Eleven spin-polarized fermions on Haldane's sphere at 2l = 20 with Gaussian repulsion

N = 11 spin-polarized fermions share the 21 orbitals of one Landau level on a sphere, a finite shell with l = 10. That is the value 2l = 2 N − 2 of the composite-fermion liquid ν = 1/2 state. With n_m the number of pairs of angular momentum 2l − m (m odd), and Haldane's pseudopotentials V_m as coefficients,
H = 0.127 n₁ + 0.016 n₃ + 0.002 n₅.
These are the rounded values for exp(−r²/2) in the n = 0 Landau level, with r the chord in magnetic lengths ℓ and radius √10. There is no neutralizing background. Bound the ground-state energy E.

Bounds are rounded outwards (lower ones down, upper ones up), and the certificate's constant down. Gaps come from the printed numbers, and the shares of the excess are rounded to sum to 100%.

The 10 numbers n_m ≥ 0 sum to 55. Spread evenly over the pair states they give 1.460, the mean energy of all 352,716 states. The occupations 100001111110000011110 of the L_z orbitals give E ≤ 1.082. An unrestricted determinant (0.2 s) gives E ≤ 1.033. The best vector in 9,686 occupation states (0.7 s) gives E ≤ 0.880. Gaps to the best upper bound are given as shares of the 0.580 gained below that mean.

Minimizing ⟨H⟩ over mean n_m, under conditions that every state obeys, bounds E from below. The rank-k density multipole has the square G_k = 11 + 2 Σ R_k(m) n_m ≥ 0, where the 6j symbol in R_k(m) = 21(−1)^m{10 10 20−m; 10 10 k} makes it a polynomial in x = (20 − m)(21 − m)/220 − 1: R₁ = x, R₂ = (660 x² + 3 x − 220)/437. The ten holes form h_m = n_m − (1/21) w_m ≥ 0 pairs in a channel of w_m states, so n₁ ≥ 13/7, n₃ ≥ 5/3, n₅ ≥ 31/21 and so on.
With G₁ alone, the minimum 0.030 has n₅ = 440/29 and n₇ ≈ 39.83, where R₁ ≈ 0.091, −0.173 and G₁ = 0. Dually, with rounded multipliers, every V_m ≥ 0.0013 + 0.0076 R₁, and Σ R_k n_m ≥ −5.5, so E ≥ 55·0.0013 − 5.5·0.0076 ≥ 0.029.
With G₁ and G₂ alone, the minimum 0.246 has n₃ ≈ 11.61, n₅ ≈ 30.47 and n₁₉ ≈ 12.92, where R₂ ≈ −0.270, −0.490, 0.973 and G₁ = G₂ = 0. Dually, again with rounded multipliers, every V_m ≥ 0.0097 + 0.0309 R₁ + 0.0215 R₂, so E ≥ 55·0.0097 − 5.5·0.0524 ≥ 0.245.
With G₁, …, G₃ alone, the minimum 0.433 has n₃ ≈ 26.68, n₅ ≈ 3.21, n₁₁ ≈ 16.18 and n₁₃ ≈ 8.93, where R₃ ≈ −0.449, −0.148, 0.379, 0.092 and G₁ = G₂ = G₃ = 0.
With G₁, …, G₄ alone, the minimum 0.548 has n₁ ≈ 1.15, n₃ ≈ 25.14, n₉ ≈ 13.44, n₁₁ ≈ 10.87 and n₁₉ ≈ 4.40, where R₄ ≈ −0.383, −0.134, −0.098, −0.402, 0.909 and G₁ = G₂ = G₃ = G₄ = 0.
Each row gives the bound, and the multipole that its minimum violates most, both from unrounded n_m.
conditions | E ≥ | gap | worst multipole | time
G_k, k ≤ 1 | 0.030 | 147% | G₂ = −40 | <1 ms
G_k, k ≤ 2 | 0.246 | 109% | G₃ = −33 | <1 ms
G_k, k ≤ 3 | 0.433 | 77% | G₄ = −14 | <1 ms
G_k, k ≤ 4 | 0.548 | 57% | G₁₁ = −7.1 | 1 ms
G_k, k ≤ 5 | 0.548 | 57% | G₁₁ = −7.1 | 1 ms
G_k, k ≤ 6 | 0.548 | 57% | G₁₁ = −7.1 | 2 ms
G_k, k ≤ 8 | 0.548 | 57% | G₁₁ = −7.1 | 2 ms
G_k, k ≤ 10 | 0.578 | 52% | G₁₁ = −7.0 | 3 ms
G_k, k ≤ 12 | 0.616 | 46% | all ≥ 0 | 3 ms
all G_k, holes | 0.616 | 46% | all ≥ 0 | 9 ms
Onsager's choice, subtracting the potential's own multipole expansion, gives 0.158 (gap 124%).

A rounded certificate for the full linear program subtracts
0.04819 G₁ + 0.04571 G₂ + 0.02485 G₃ + 0.00636 G₄ + 0.00414 G₉ + 0.00955 G₁₀ + 0.01009 G₁₁ + 0.00438 G₁₂ + 0.00101 h₁₉
from H, leaving the constant −1.68583 and pair energies ≥ 0.04184. So E ≥ 55·0.04184 − 1.68583 ≥ 0.615. The best trial state's excess of 0.265 over that sits, by unrounded values, in G₃ (26%), G₂ (19%), G₄ (15%), G₁₁ (11%), G₁₀ (10%) and G₁₂ (7%), with the other 12% in smaller terms. The unrounded certificate, which isn't printed, proves the stronger 0.616.

For cubic O, O†O + OO† has no three-body part, so it constrains the n_m too. Its positivity for O = a†a†a† (T1: 25 blocks up to 4×4, 60 ms) gives 0.743 (gap 24%). Adding O = a†a†a (T2: 29 blocks up to 10×10, 0.1 s) gives 0.818 (gap 11%). In all, 0.818 ≤ E ≤ 0.880, with the lower bound from the run with T2, whose own certificate isn't printed.

The mean n_m at each optimum, and the structure factor from all the unrounded n_m (uncertified):
m | x | spread evenly | linear program | + T1, T2 | best trial
1 | 0.73 | 10.21 | 2.19 | 4.42 | 5.03
3 | 0.39 | 9.17 | 20.38 | 15.06 | 14.05
5 | 0.09 | 8.12 | 5.83 | 8.20 | 8.04
7 | −0.17 | 7.07 | 2.30 | 4.92 | 5.79
9 | −0.40 | 6.02 | 7.60 | 5.83 | 6.37
11 | −0.59 | 4.98 | 6.07 | 6.49 | 5.94
13 | −0.75 | 3.93 | 6.36 | 4.86 | 4.30
15 | −0.86 | 2.88 | 2.44 | 3.08 | 2.83
17 | −0.95 | 1.83 | 1.67 | 1.55 | 1.81
19 | −0.99 | 0.79 | 0.14 | 0.60 | 0.84
G_k/11 for k = 1, …, 12, linear program: 0, 0, 0, 0, 2.06, 2.03, 1.07, 0.27, 0, 0, 0, 0.
+ T1, T2: 0.00, 0.08, 0.20, 0.42, 1.54, 1.35, 0.78, 0.52, 0.33, 0.20, 0.21, 0.32.
Best trial: 0.02, 0.10, 0.25, 0.57, 1.25, 1.30, 0.77, 0.52, 0.35, 0.26, 0.27, 0.36.

Adding ⟨H⟩ ≤ 0.88 and extremizing each quantity proves that every ground state has 4.42 ≤ ⟨n₁⟩ ≤ 5.18, 12.96 ≤ ⟨n₃⟩ ≤ 15.54, 7.15 ≤ ⟨G₆⟩ ≤ 21.32 and G₁ ≤ 1.43. As L(L + 1) = 110 G₁, its angular momentum is L ≤ 12, out of a possible 55.